Lower bounds from smaller clusters, for charges (−1, −1, +2, −1) of masses (3, 3, 1.5, 1)

Four point charges move in continuous three-dimensional space, with H = Σ pᵢ²/2mᵢ + Σᵢ<ⱼ qᵢqⱼ/rᵢⱼ and ħ = 1. Particles 1 to 4 have charges −1, −1, +2, −1 and masses 3, 3, 1.5, 1. E is the bottom of the spectrum, at zero total momentum, with identical particles symmetric in space. Labels such as 13 name groups of particles. Bound E by splitting H.

Bounds are rounded outwards (lower ones down, upper ones up). Gaps, and percentages of them, come from the printed numbers.

If H is split into pieces, E is at least the sum of their ground energies. An attraction −g/r with kinetic energy νk²/2, where the momentum k is conjugate to the separation, has the ground energy −g²/(2ν). An isolated pair has ν = 1/mᵢ + 1/mⱼ:
attracting pairs | g | ν | energy alone
13, 23 | 2 | 1 | −2
34 | 2 | 5/3 | −1.2

Drop the repulsions (12, 14, 24) and divide each particle's kinetic energy equally among its attractions. Rounded down, the pairs get ν₁₃ = ν₂₃ = 5/9; ν₃₄ = 11/9, so E ≥ −½[2 × 4/(5/9) + 4/(11/9)] ≥ −8.837. Better, particle 3 gives 0.5 to 13 and 0.5 to 23. Then ν₁₃ = ν₂₃ = 2/3; ν₃₄ = 1, and E ≥ −½[2 × 4/(2/3) + 4/1] = −8.000.

At zero total momentum p₁ can be eliminated, and any combination Σcₙpₙ with cⱼ − cᵢ = 1 (and c₁ = 0) is conjugate to the separation of i and j. A semidefinite program picks
k₁₃ = 0.626p₂ + p₃ + 0.605p₄, ν₁₃ = 0.85
k₂₃ = −0.626p₂ + 0.374p₃ − 0.021p₄, ν₂₃ = 0.85
k₃₄ = −0.146p₃ + 0.854p₄, ν₃₄ = 1.4
To three decimals, Σνk² is 0.666p₂² + 0.999p₃² + 1.333p₄² + 0.666p₂·p₃ + 0.666p₂·p₄ + 0.666p₃·p₄, and twice the kinetic energy is 0.667p₂² + p₃² + 1.333p₄² + 0.667p₂·p₃ + 0.667p₂·p₄ + 0.667p₃·p₄. Unrounded, the latter minus the former is positive semidefinite. So E ≥ −½[2 × 4/0.85 + 4/1.4] ≥ −6.135.

A triple can also keep part of a repulsion. Each takes a positive part of the kinetic form, which fixes its three ν (rounded here, with their shares of the isolated values; the rest of each is spent in triples that lack that pair). Its energy is at least inf (hφ)/φ for its Hamiltonian h and any φ > 0 (Barta). Here log φ is a polynomial of 255 terms in compactified distances, and Bernstein expansions verify the infimum. With optimized shares:
123: potential −1.36/r₁₃ − 1.36/r₂₃ + 1/r₁₂, with ν₁₃ = 0.6466 (65%), ν₂₃ = 0.6466 (65%), ν₁₂ = 0.2549 (38%). Its pair 13 alone would have −1.430, and the triple is above −1.8670.
134 (and likewise 234): potential −0.64/r₁₃ − 1/r₃₄ + 1/r₁₄, with ν₁₃ = 0.3373 (34%), ν₃₄ = 0.8235 (49%), ν₁₄ = 0.2437 (18%). Its pair 13 alone would have −0.6072, and the triple is above −0.6118.
So E ≥ −1.8670 − 2 × 0.6118 ≥ −3.091.

From above, the separately calculated fragments 123 + 4 give E ≤ −3.022, which 200 correlated Gaussians don't improve. Relative to that energy:
pieces | E ≥ | gap | seconds
pairs, equal shares | −8.837 | 192% | –
pairs, tuned shares | −8.000 | 165% | –
pairs, mixed momenta | −6.135 | 103% | 0.02
triples | −3.091 | 2.3% | 31
Thus −3.091 ≤ E ≤ −3.022, from the row for triples. Triples close 98% of the gap that pairs leave.

The rest is uncertified. The triples' own trial energies add up to −3.076, so up to about 22% of their gap comes from bounding them, and the rest from the splitting. With the repulsions dropped, the best triples would give about −6.02. The last column is the loss, relative to |E|, of the best splitting without that triple and its copies.
triple | loss without it
123 | 50%
134 (×2) | 48%